Interstitial ordering on the sodalite net, with V₁, V₂, W₁ and W₂

The infinite sodalite net has sites (2,1,0), (1,2,0), (2,0,1), (0,2,1), (1,0,2), (0,1,2), repeated with periods (2,2,2), (2,−2,2) and (−2,2,2), with metric R² = x² + y² + z². Each site has an occupation n = 0 or 1, and H = Σ V nᵢnⱼ + Σ W nᵢnⱼnₖ, counting each pair once, with couplings labelled by symmetry class. The particles model guest atoms in the tetrahedral holes of a bcc metal, ignoring any lower symmetry of the host. W₁ acts on every image of the right triangle (2,−1,0), (2,1,0), (2,0,1) (2 per site). W₂ acts on every image of the triangle (2,1,0), (1,2,0), (2,0,1) (4 per site).

class | R² | example | pairs per site
1 | 2 | (2,1,0) to (1,2,0) | 2
2 | 4 | (2,−1,0) to (2,1,0) | 1

Bound the least energy per site E₀ at each filling θ from 0 to 1, for (V₁, V₂, W₁, W₂) = (8, −4, −2, 1), (20, 11, −6, 1), (20, 12, −6, −1), (10, 4, 2, −1) and (4, 4, −1, −1).

With spatial averages θ = ⟨n⟩, P = ⟨nᵢnⱼ⟩ and T = ⟨nᵢnⱼnₖ⟩, the energy per site is E = 2V₁P₁ + V₂P₂ + 2W₁T₁ + 4W₂T₂. An inequality that holds in every state of a small cluster can be averaged over all the cluster's symmetry images. That makes it a linear constraint on these moments in any configuration, periodic or not. Below, a, b, c, … are the values on a cluster's sites, in order, and brackets give the classes of their pairs. Coexisting domains of two structures attain the chord between their points (θ, E). Kanamori's method proves a chord to be E₀ by writing E minus the chord as a sum of nonnegative terms.

For (8, −4, −2, 1), E = 16P₁ − 4P₂ − 4T₁ + 4T₂. A search of periodic cells suggests these structures, with moments (θ, P₁, P₂, T₁, T₂):
I: the empty lattice; (0, 0, 0, 0, 0); E = 0
II: particles only at (1,2,0), (3,2,0), (2,0,1), (0,1,2), (0,3,2), (2,0,3), with periods (4,0,0), (0,4,0), (0,0,4) (12-site cell); (1/2, 0, 1/2, 0, 0); E = −2
III: vacancies only where x ≡ 1 mod 2 (6-site cell); (2/3, 1/3, 2/3, 1/3, 0); E = 4/3
IV: the full lattice; (1, 1, 1, 1, 1); E = 12

On the right triangle a (2,−1,0), b (2,1,0), c (2,0,1) [ac, bc in class 1; abc in T₁], ⟨ac(1−b) + bc(1−a)⟩ = 2P₁ − 2T₁, so L₁ = P₁ − T₁ ≥ 0.
On the right triangle a (2,−1,0), b (2,1,0), c (2,0,1) [ac, bc in class 1; ab in 2; abc in T₁], ⟨a(1−b)(1−c) + b(1−a)(1−c)⟩ = 2θ − 2P₁ − 2P₂ + 2T₁, so L₂ = θ − P₁ − P₂ + T₁ ≥ 0.
Chord I–II is exact, as E + 4θ = 8L₁ + 4L₂ + 12P₁ + 4T₂ ≥ 0.
On (2,1,0), (1,2,0) [in class 1], L₃ = ⟨(1−a)(1−b)⟩ = 1 − 2θ + P₁ ≥ 0.
Chord II–III is exact, as E − (20θ − 12) = 8L₁ + 4L₂ + 12L₃ + 4T₂ ≥ 0.
On (2,1,0), (1,2,0), (2,0,1) [ab, ac in class 1; abc in T₂], L₄ = ⟨a(1−b)(1−c)⟩ = θ − 2P₁ + T₂ ≥ 0.
Chord III–IV is exact, as E − (32θ − 20) = 8L₁ + 4L₂ + 20L₃ + 4L₄ ≥ 0.

So at chemical potential μ the ground state has θ = 1/2 for −4 < μ < 20 and θ = 2/3 for 20 < μ < 32. A linear program at fixed θ also bounds E₀, starting from the range that the one-site moment leaves each term alone (Fréchet's inequalities). The table gives its bound at the θ of II and III as larger clusters are admitted, and the worst gap there, relative to the 5 by which II beats a random arrangement with the same θ, which has E = 3.

θ | 1/2 | 2/3 | gap
each term alone (Fréchet) | −4 | 0 | 40%
plus L on ≤ 3 sites | −2 | 4/3 | 0

For (20, 11, −6, 1), E = 40P₁ + 11P₂ − 12T₁ + 4T₂. The candidates are:
I: θ = 0, E = 0
V: particles only at (1,2,0), (2,0,1), (0,3,2), with periods (4,0,0), (0,4,0), (0,0,4) (12-site cell); (1/4, 0, 0, 0, 0); E = 0
II: θ = 1/2, E = 11/2
III: θ = 2/3, E = 50/3
IV: θ = 1, E = 43

Chord I–V is exact, as E = 12L₁ + 28P₁ + 11P₂ + 4T₂ ≥ 0.
On the square a (2,0,−1), b (2,−1,0), c (2,1,0), d (2,0,1) [ab, ac, bd, cd in 1; ad, bc in 2], the integer N = a+b+c+d has ⟨N⟩ = 4θ and ⟨N²⟩ = 4θ + 8P₁ + 4P₂, so (N−1)(N−2) ≥ 0 gives L₅ = 1 − 4θ + 4P₁ + 2P₂ ≥ 0.
Chord V–II is exact, as E − (22θ − 11/2) = 12L₁ + (11/2)L₅ + 6P₁ + 4T₂ ≥ 0.
On the sites of L₂, L₆ = ⟨(1−a)(1−b)(1−c)⟩ = 1 − 3θ + 2P₁ + P₂ − T₁ ≥ 0.
Chord II–III is exact, as E − (67θ − 28) = L₁ + 17L₃ + 11L₆ + 4T₂ ≥ 0.
Chord III–IV is exact, as E − (79θ − 36) = L₁ + 25L₃ + 4L₄ + 11L₆ ≥ 0.
So θ = 1/4 for 0 < μ < 22, θ = 1/2 for 22 < μ < 67 and θ = 2/3 for 67 < μ < 79.

For (20, 12, −6, −1), E = 40P₁ + 12P₂ − 12T₁ − 4T₂. The candidates are:
I: θ = 0, E = 0
V: θ = 1/4, E = 0
II: θ = 1/2, E = 6
IV: θ = 1, E = 36

On the sites of L₄, ⟨ab(1−c) + ac(1−b)⟩ = 2P₁ − 2T₂, so L₇ = P₁ − T₂ ≥ 0.
Chord I–V is exact, as E = 12L₁ + 4L₇ + 24P₁ + 12P₂ ≥ 0.
Chord V–II is exact, as E − (24θ − 6) = 12L₁ + 6L₅ + 4L₇ ≥ 0.
Chord II–IV is exact, as E − (60θ − 24) = 12L₃ + 12L₆ + 4L₇ ≥ 0.
So θ = 1/4 for 0 < μ < 24 and θ = 1/2 for 24 < μ < 60. At θ = 1/2 the linear program's bound, with Fréchet's inequalities always kept, drops from 6 to 4 without L₇. No other single L matters there.

For (10, 4, 2, −1), E = 20P₁ + 4P₂ + 4T₁ − 4T₂. The candidates are:
I: θ = 0, E = 0
V: θ = 1/4, E = 0
II: θ = 1/2, E = 2
VI: vacancies only at (2,1,0), (1,0,2), (0,2,3), with periods (4,0,0), (0,4,0), (0,0,4) (12-site cell); (3/4, 1/2, 1/2, 1/4, 3/8); E = 23/2
IV: θ = 1, E = 24

Chord I–V is exact, as E = 4L₇ + 16P₁ + 4P₂ + 4T₁ ≥ 0.
Chord V–II is exact, as E − (8θ − 2) = 2L₅ + 4L₇ + 8P₁ + 4T₁ ≥ 0.
On the sites of L₅, N = a+b+c+d has ⟨N⟩ = 4θ and ⟨N²⟩ = 4θ + 8P₁ + 4P₂, so (N−2)(N−3) ≥ 0 gives L₈ = 3 − 8θ + 4P₁ + 2P₂ ≥ 0.
On the tetrahedron a (2,0,−1), b (2,1,0), c (1,2,0), d (2,0,1) [bc in class 1; abc, bcd in T₂; abd in T₁], L₉ = ⟨abd(1−c) + bc(1−a)(1−d)⟩ = P₁ + T₁ − 2T₂ ≥ 0.
Chord II–VI is exact, as E − (38θ − 17) = 2L₂ + 8L₃ + 3L₈ + 2L₉ ≥ 0.
On (2,−1,0), (2,1,0) [in class 2], L₁₀ = ⟨(1−a)(1−b)⟩ = 1 − 2θ + P₂ ≥ 0.
Chord VI–IV is exact, as E − (50θ − 26) = 2L₂ + 20L₃ + 2L₉ + 6L₁₀ ≥ 0.
So θ = 1/4 for 0 < μ < 8, θ = 1/2 for 8 < μ < 38 and θ = 3/4 for 38 < μ < 50.

For (4, 4, −1, −1), E = 8P₁ + 4P₂ − 2T₁ − 4T₂. The candidates are:
I: θ = 0, E = 0
V: θ = 1/4, E = 0
VII: particles only at (2,1,0), (0,2,1), (1,0,2), with periods (2,2,2), (2,−2,2), (−2,2,2) (6-site cell); (1/2, 1/4, 0, 0, 1/8); E = 3/2
IV: θ = 1, E = 6

Chord I–V is exact, as E = 2L₁ + 4L₇ + 2P₁ + 4P₂ ≥ 0.
On the square a (2,0,−1), b (2,−1,0), c (2,1,0), d (2,0,1), add these lines, whose means follow the arrows:
  −4(a + b + c + d) → −16θ
  4(ab + ac + bd + cd) → 16P₁
  4(ad + bc) → 8P₂
  −3(abc + abd + acd + bcd) → −12T₁
Over 2⁴ states the least sum is −4, so L₁₁ = 1 − 4θ + 4P₁ + 2P₂ − 3T₁ ≥ 0.
Chord V–VII is exact, as E − (6θ − 3/2) = 2L₉ + (3/2)L₁₁ + P₂ + (1/2)T₁ ≥ 0.
Chord VII–IV is exact, as E − (9θ − 3) = L₆ + 2L₉ + L₁₀ + L₁₁ ≥ 0.
So θ = 1/4 for 0 < μ < 6 and θ = 1/2 for 6 < μ < 9. At θ = 1/2 the linear program's bound drops from 3/2 to 1 without L₉ and 1 without L₁₁. No other single L matters there.

The searches whose results were kept took 0.6 s.